Sums of squares for a spin-½ chain of period two with YYZ and XX terms

Each cell n ∈ ℤ has two spins ½, with Pauli matrices (Xₙ, Yₙ, Zₙ) and (X′ₙ, Y′ₙ, Z′ₙ), and

H = Σₙ [−YₙY′ₙZₙ₊₁ + 0.75 X′ₙXₙ₊₁ − 1.5 XₙX′ₙ].

Bound the ground-state energy per cell, e, by writing H as a constant plus squares.

Bounds are rounded outwards (lower ones down, upper ones up), but values after ≈ are rounded to the nearest. Gaps come from the printed numbers.

Term by term, e ≥ −3.25. Anticommuting terms do better: (−Y₁Y′₁Z₂ − 1.5X₂X′₂)² = 3.25, which leaves 0.75X′₁X₂, so e ≥ −√3.25 − 0.75 ≥ −2.553.

A square A†A has a nonnegative mean, and a Pauli string's lies in [−1, 1]. Write ≃ for equality once summed over translates.
A = 10 − 9X₂X′₂ − 4Y₁Y′₁Z₂ has A†A = 197 − 180X₂X′₂ − 80Y₁Y′₁Z₂ ≃ 197 − 180X₁X′₁ − 80Y₁Y′₁Z₂.
B = 10 + 9X′₁X₂ − 4Y₂Y′₂Z₃ has B†B = 197 + 180X′₁X₂ − 80Y₂Y′₂Z₃ ≃ 197 + 180X′₁X₂ − 80Y₁Y′₁Z₂.
The summand of H is then ≃ (1/120) A†A + (1/240) B†B − 197/80, so e ≥ −197/80 ≈ −2.4625.

Matrix-product states of bond dimension χ give e ≤ −2.44673 (χ = 2) and −2.446825 (χ = 4 to 32). From its unrounded means, the best has ⟨A†A⟩ = 1.25 and ⟨B†B⟩ = 1.25. With their weights these contribute 0.0104 + 0.0052 = 0.0156, which up to rounding is its excess over −197/80. The best product state found has −2.250000, which puts the correlation energy at about 0.196825. Gaps to −2.446825 below are fractions of that.

A semidefinite program finds the best squares built from all strings, of limited length, in a window of sites (ordered 1, 1′, 2, …), with leftover terms of H bounded by their size:

most factors | most sites spanned | window | strings | e ≥ | gap | time
1 | 1 | 4 | 13 | −3.25 | 408% | 0.01 s
1 | 1 | 12 | 37 | −3.25 | 408% | 0.01 s
2 | 2 | 4 | 40 | −2.553 | 54% | 0.03 s
2 | 2 | 10 | 112 | −2.4623 | 7.9% | 0.04 s
2 | 3 | 6 | 100 | −2.4623 | 7.9% | 0.05 s
3 | 3 | 4 | 112 | −2.553 | 54% | 0.04 s
3 | 3 | 6 | 208 | −2.44727 | 0.23% | 0.08 s
2 | 3 | 10 | 184 | −2.4623 | 7.9% | 0.06 s
3 | 3 | 8 | 304 | −2.446876 | 0.026% | 0.1 s
3 | 3 | 12 | 496 | −2.446864 | 0.020% | 0.2 s
3 | 4 | 6 | 397 | −2.44709 | 0.13% | 0.2 s
4 | 4 | 6 | 640 | −2.44709 | 0.13% | 0.3 s
4 | 4 | 8 | 1024 | −2.446849 | 0.012% | 0.8 s

So −2.446849 ≤ e ≤ −2.446825. The lower bound comes from the row (4, 4, 8), by a separate certificate that is not printed.

uncertified mean | best row's optimum | trial state
YₙY′ₙZₙ₊₁ | 0.354 | 0.354
X′ₙXₙ₊₁ | −0.930 | −0.930
XₙX′ₙ | 0.930 | 0.930